Delsarte–Yudin bounds for 70 particles on the sphere S² with the harmonic contact repulsion max(0, 1 − r/1.1)²

N = 70 classical particles lie on the unit sphere in ℝ³, and r is the chord between two. The energy E sums max(0, 1 − r/1.1)² over all 2415 pairs, and E₀ is its minimum. Particles may coincide.

Bounds are rounded outwards (lower ones down, upper ones up). Gaps and the slack on the trial come from the printed bounds.

Write max(0, 1 − r/1.1)² as f(t), with t = x·y = 1 − r²/2. The zonal polynomials of S² are P₁ = t, P₂ = (3t² − 1)/2, P₃ = (5t³ − 3t)/2, P₄ = (35t⁴ − 30t² + 3)/8, P₅ = (63t⁵ − 70t³ + 15t)/8, … By the addition theorem, each structure factor S_k = 1 + (1/35) Σ_pairs P_k(t) is a sum of squares. For h = Σ c_k P_k,
E = 2450 c₀ − 35 h(1) + Σ_pairs (f − h) + 35 Σ_(k≥1) c_k S_k,
so E₀ ≥ 2450 c₀ − 35 h(1) if h ≤ f and c₁, c₂, … ≥ 0. Numerically f = 0.0504 + 0.133 P₁ + 0.170 P₂ + 0.159 P₃ + 0.118 P₄ + 0.0720 P₅ + 0.0403 P₆ + 0.0267 P₇ + 0.0239 P₈ + … No coefficient with 1 ≤ k ≤ 20 is below −10⁻⁵.

Linear programs find h, and interval arithmetic proves h ≤ f. The dual optimum (uncertified) gives a particle w partners at each contact point t, and its first negative S_k shows the least degree worth trying next. Up to degree 2 nothing beats h = 0 noticeably.
degree | t (w) with w ≥ 0.01 | f(t) | lower bound | next S_k ≤ −0.002 (k ≤ 30) | seconds
3 | −0.584 (34.5), 0.554 (34.5) | 0, 0.02 | 24.0 | S₄ = −25 | 0.06
4 | −1 (7.7), −0.301 (35.3), 0.664 (26) | 0, 0, 0.065 | 59.0 | S₅ = −27 | 0.07
5 | −0.778 (19.1), −0.017 (30.6), 0.746 (19.3) | 0, 0, 0.124 | 83.8 | S₆ = −20 | 0.03
7 | −0.989 (3.4), −0.697 (16.1), −0.138 (21.7), 0.455 (18.5), 0.862 (9.4) | 0, 0, 0, 0.003, 0.273 | 91.29 | S₉ = −17 | 0.04
9 | −0.908 (8.1), −0.55 (16.3), −0.024 (19.4), 0.503 (16.4), 0.869 (8.7) | 0, 0, 0, 0.009, 0.286 | 91.80 | S₁₀ = −14 | 0.05
12 | −0.944 (5), …, 0.071 (14.9), 0.468 (12.3), 0.75 (7.3), 0.91 (4.5) | 0, …, 0, 0.004, 0.128, 0.377 | 94.043 | S₁₄ = −7.5 | 0.06
30 | −0.974 (2.4), …, 0.616 (2.6), 0.741 (5.7), 0.809 (0.92), 0.909 (4.6) | 0, …, 0.041, 0.12, 0.192, 0.375 | 94.353 | – | 0.1

The best of 300 descents has, numerically, the point group C2, 35 kinds of site and the Delaunay coordinations 5 (×28), 6 (×26), 7 (×16), with t from −0.999 to 0.938. Its S_k start 1.6×10⁻⁵, 3.8×10⁻⁵, 4.8×10⁻⁵, 0.00020, 0.00029, 0.0017, 0.0056, 0.0049. Its verified energy gives 94.353 ≤ E₀ ≤ 94.573. Random positions average 121.76, so the correlation energy (the amount that the upper bound saves) is 27.19. Relative to the correlation energy, the gap is 260% at degree 3, 131% at 4, 40% at 5, 12% at 7, 10% at 9, 1.9% at 12 and 0.81% at 30.

A short certificate is exactly
h = 0.047 + 0.1254 P₁ + 0.1599 P₂ + 0.1463 P₃ + 0.1008 P₄ + 0.0529 P₅ + 0.0203 P₆ + 0.0081 P₇ + 0.0051 P₈ + 0.0041 P₉,
with h ≤ f proved on 26 subintervals. It has h(1) = 0.6699 against f(1) = 1, so E₀ ≥ 91.70. Its slack on the trial is 2.87. From unrounded values, the S_k supply 0.2% of that. The table shares out the rest, assigning the trial's pairs to the nearest local minimum of f − h.
t | P₁, P₂, P₃, P₄, P₅, P₆, P₇, P₈, P₉ | f | h | pairs | share of slack
−0.908 | −0.908, 0.737, −0.51, 0.257, −0.013, −0.193, 0.337, −0.404, 0.394 | 0 | −2×10⁻⁶ | 344 | 8.3%
−0.553 | −0.553, −0.041, 0.407, −0.363, 0.036, 0.266, −0.304, 0.082, 0.184 | 0 | −3×10⁻⁷ | 521 | 7.2%
−0.024 | −0.024, −0.499, 0.036, 0.373, −0.045, −0.309, 0.052, 0.268, −0.059 | 0 | −0.00007 | 711 | 27.0%
0.503 | 0.503, −0.12, −0.436, −0.294, 0.083, 0.321, 0.229, −0.065, −0.266 | 0.00877 | 0.00872 | 471 | 19.3%
0.869 | 0.869, 0.633, 0.337, 0.038, −0.21, −0.366, −0.411, −0.35, −0.208 | 0.28588 | 0.28578 | 368 | 38.0%

The same h gives E₀ ≥ 0.0235N² − 0.33495N for every N.
N | lower | upper
68 | 85.88 | 88.51
69 | 88.77 | 91.52
70 | 91.70 | 94.573
71 | 94.68 | 97.68
72 | 97.70 | 100.83